Weighted clusters for the spin-1 Heisenberg model on the ruby lattice, J = (1, 0.8)

Spins 1 sit on the infinite ruby lattice (3.4.6.4). Its 2D cell has six sites (A1 to A6), and A4(0,1) is A4 shifted by (0,1) cells. Each cell's twelve bonds form two symmetry classes:
class 1, J₁ = 1: A1–A3, A1–A6, A2–A4, A2–A5, A3–A6, A4–A5 (making triangles)
class 2, J₂ = 0.8: A1–A2, A1–A4(0,1), A2–A3(−1,0), A3–A5(0,1), A4–A6(−1,0), A5–A6 (making hexagons)
H = Σ J Sᵢ·Sⱼ counts each bond once, with ħ = 1. Bound the ground-state energy per site, e.

Bounds are rounded outwards (lower ones down, upper ones up), and a tiny safety margin can shift even round values. Unless stated otherwise, gaps and percentages come from the printed numbers.

Let c₁, c₂ be the means of ⟨S·S⟩ over each class. Then e = c₁ + 0.8 c₂. Adding angular momenta shows 2c₁ + 2c₂ ≥ −5 on a four-arm star (A1, A2, A3, A6, A4(0,1)) and 3c₁ ≥ −3 on a triangle (A1, A3, A6). Multiplying by 0.4 and 1/15 and summing gives e ≥ −2.2000.

Any state bounds e from above. These repeat a unit along the given cell vectors, perhaps with commuting or disjoint gates on top, so that interval arithmetic can evaluate them on the infinite lattice.
optimized unit | repeated by | e ≤
18 unentangled spins | (1,1) (1,−2) | −1.3 + 10⁻⁶
18 spins with 36 commuting gates exp(−iθSᶻSᶻ), one a bond, in local axes | (1,1) (1,−2) | −1.5314
two 9-site clusters | (1,1) (1,−2) | −1.4915
two 9-site clusters joined by six 3-site gates | (1,1) (1,−2) | −1.5648

For Anderson's cluster bound, spread one cell's total couplings, 6 for c₁ and 4.8 for c₂, over the matching terms in a cluster, to make an operator W. Averaged over its symmetry copies, ⟨W⟩ = 6e in the ground state, so e ≥ λ/6 for its lowest eigenvalue λ. The weights can be tuned, and other terms added with weights that cancel over equivalent places, since neither changes that average. These are five of 33 clusters tried with tuned weights, each the best trade-off of bound and simplicity in its size range, except IV, picked as a weaker contrast:
I, A1 with its four neighbours: A1, A3, A6, A2, A4(0,1)
II, a square with two of its six neighbours: A1, A2, A5, A6, A3, A4
III, A1 with two of its four neighbours and five further sites: A1, A3, A6, A2(1,0), A4(1,0), A5(1,0), A5, A5(0,1)
IV, a square with four of its six neighbours: A1, A2, A5, A6, A3(−1,0), A3(0,−1), A4(1,0), A4(0,1)
V, a square with its six neighbours: A1, A2, A5, A6, A3, A4, A3(−1,0), A3(0,−1), A4(1,0), A4(0,1)

The table has certified lower bounds on e, with the number of free weights in brackets. The gap is from a row's best bound to the best trial state's energy, relative to that energy's magnitude, 1.5648.
cluster | sites | bonds by class | equal weights | tuned weights | added pair terms | added four-site terms | gap | seconds
I | 5 | 3+2 | −1.8667 | −1.8001 (1) | −1.7578 (2) | none free | 12% | 0.1
II | 6 | 6+2 | −2.0501 | −2.0251 (1) | −2.0243 (2) | none free | 29% | 0.3
III | 8 | 6+4 | −1.8051 | −1.7487 (4) | −1.7439 (14) | −1.7395 (28) | 11% | 3
IV | 8 | 2+6 | −2.4872 | −2.4611 (1) | −2.4611 (2) | none free | 57% | 0.5
V | 10 | 6+6 | −1.7789 | −1.7268 (2) | −1.7205 (8) | not run | 10% | 11
On V, tuned weights close 24% of the gap from −1.7789 and added pair terms 2.9%. The 5 sites of I beat the 8 of IV by 0.7033.

Number the sites of V from 1 to 10. Each row's terms share its weight evenly.
for | terms | equal weight | mean in a ground state of that W | tuned weight
c₁ | 1–4, 2–3 | 2 | −0.193 | 2.3
c₁ | 1–5, 2–6, 3–6, 4–5 | 4 | −0.933 | 3.7
c₂ | 1–2, 3–4 | 1.6 | −1.045 | 2.4
c₂ | 1–10, 2–7, 3–8, 4–9 | 3.2 | −1.525 | 2.4
Equal weights let c₁ be −0.933 on 1–5 but −0.193 on the equivalent 1–4. Tuning gives these two terms the weights 0.93 and 1.2, and both means become −0.685 in a mixture of the tuned W's lowest states. For total Sᶻ = 0, 1, 2, 3, 4, W's lowest levels are −10.3629, −10.2262, −10.0586, −9.7926, −9.4539, and no other sector goes below the least of them. With these rounded weights, interval Cholesky factorization proves W ≥ −10.3630, so e ≥ −1.7272. The table's −1.7268 comes from a separate certificate, with the weights tuned to seven decimals.

That optimum still tells apart operators that the lattice makes equivalent. Added terms equalize the sets (a) and (b) in turn, each the best of up to four tried, using two of the six further free weights.
set | added terms | mean just before its turn | weight
(a) | (S·S)² on 1–4, 2–3 | 1.661 | 0.3
(a) | (S·S)² on 1–5, 2–6, 3–6, 4–5 | 1.510 | −0.3
(b) | (S·S)² on 1–6, 2–5, 3–5, 4–6 | 1.056 | −0.5
(b) | (S·S)² on 1–9, 2–8, 3–7, 4–10 | 1.085 | 0.5
The four earlier weights are now 2.5, 3.5, 2.4, 2.4. With this rounding, W ≥ −10.3263, so e ≥ −1.7211, a gain of 0.0061. With unrounded weights, the two steps bring 82% and 18% of the gain. The table's −1.7205 comes from a separate certificate, with all eight free weights tuned to seven decimals.

The best lower bound is the table's entry for V with added pair terms, whose certificate isn't printed. So −1.7205 ≤ e ≤ −1.5648, which is 0.2648 to 0.4205 below the unentangled state's −1.3. Diagonalizing 12 sites with periods (1,0) (1,−2) gives an uncertified −1.5488, which the upper bound rules out for the infinite lattice.
uncertified mean | optimum of cluster V | best trial state | difference × coefficient in e
c₁ | −0.6708 | −0.6463 | 0.0245
c₂ | −1.3120 | −1.1481 | 0.1311
The last column adds up to 0.1556, which differs from cluster V's gap of 0.1557 owing to rounding.

Retuning cluster III, without added terms, at other values of J₂ gives these bounds, beside its uncertified means:
J₂ | e ≥ | c₁ | c₂
0.2 | −1.0684 | −0.93 | −0.69
0.4 | −1.2496 | −0.81 | −1.09
0.6 | −1.4894 | −0.73 | −1.26
1 | −2.0170 | −0.66 | −1.36
1.2 | −2.2917 | −0.63 | −1.39
1.6 | −2.8533 | −0.58 | −1.42
Used as a trial state at another J₂, the original ground state has energy e + (c₂)(J₂ − 0.8), which can't be below that row's bound. Since e ≤ −1.5648, J₂ = 1.6 gives c₂ ≥ (−2.8533 + 1.5648)/0.8 ≥ −1.611 and J₂ = 0.2 gives c₂ ≤ (−1.0684 + 1.5648)/(−0.6) ≤ −0.827.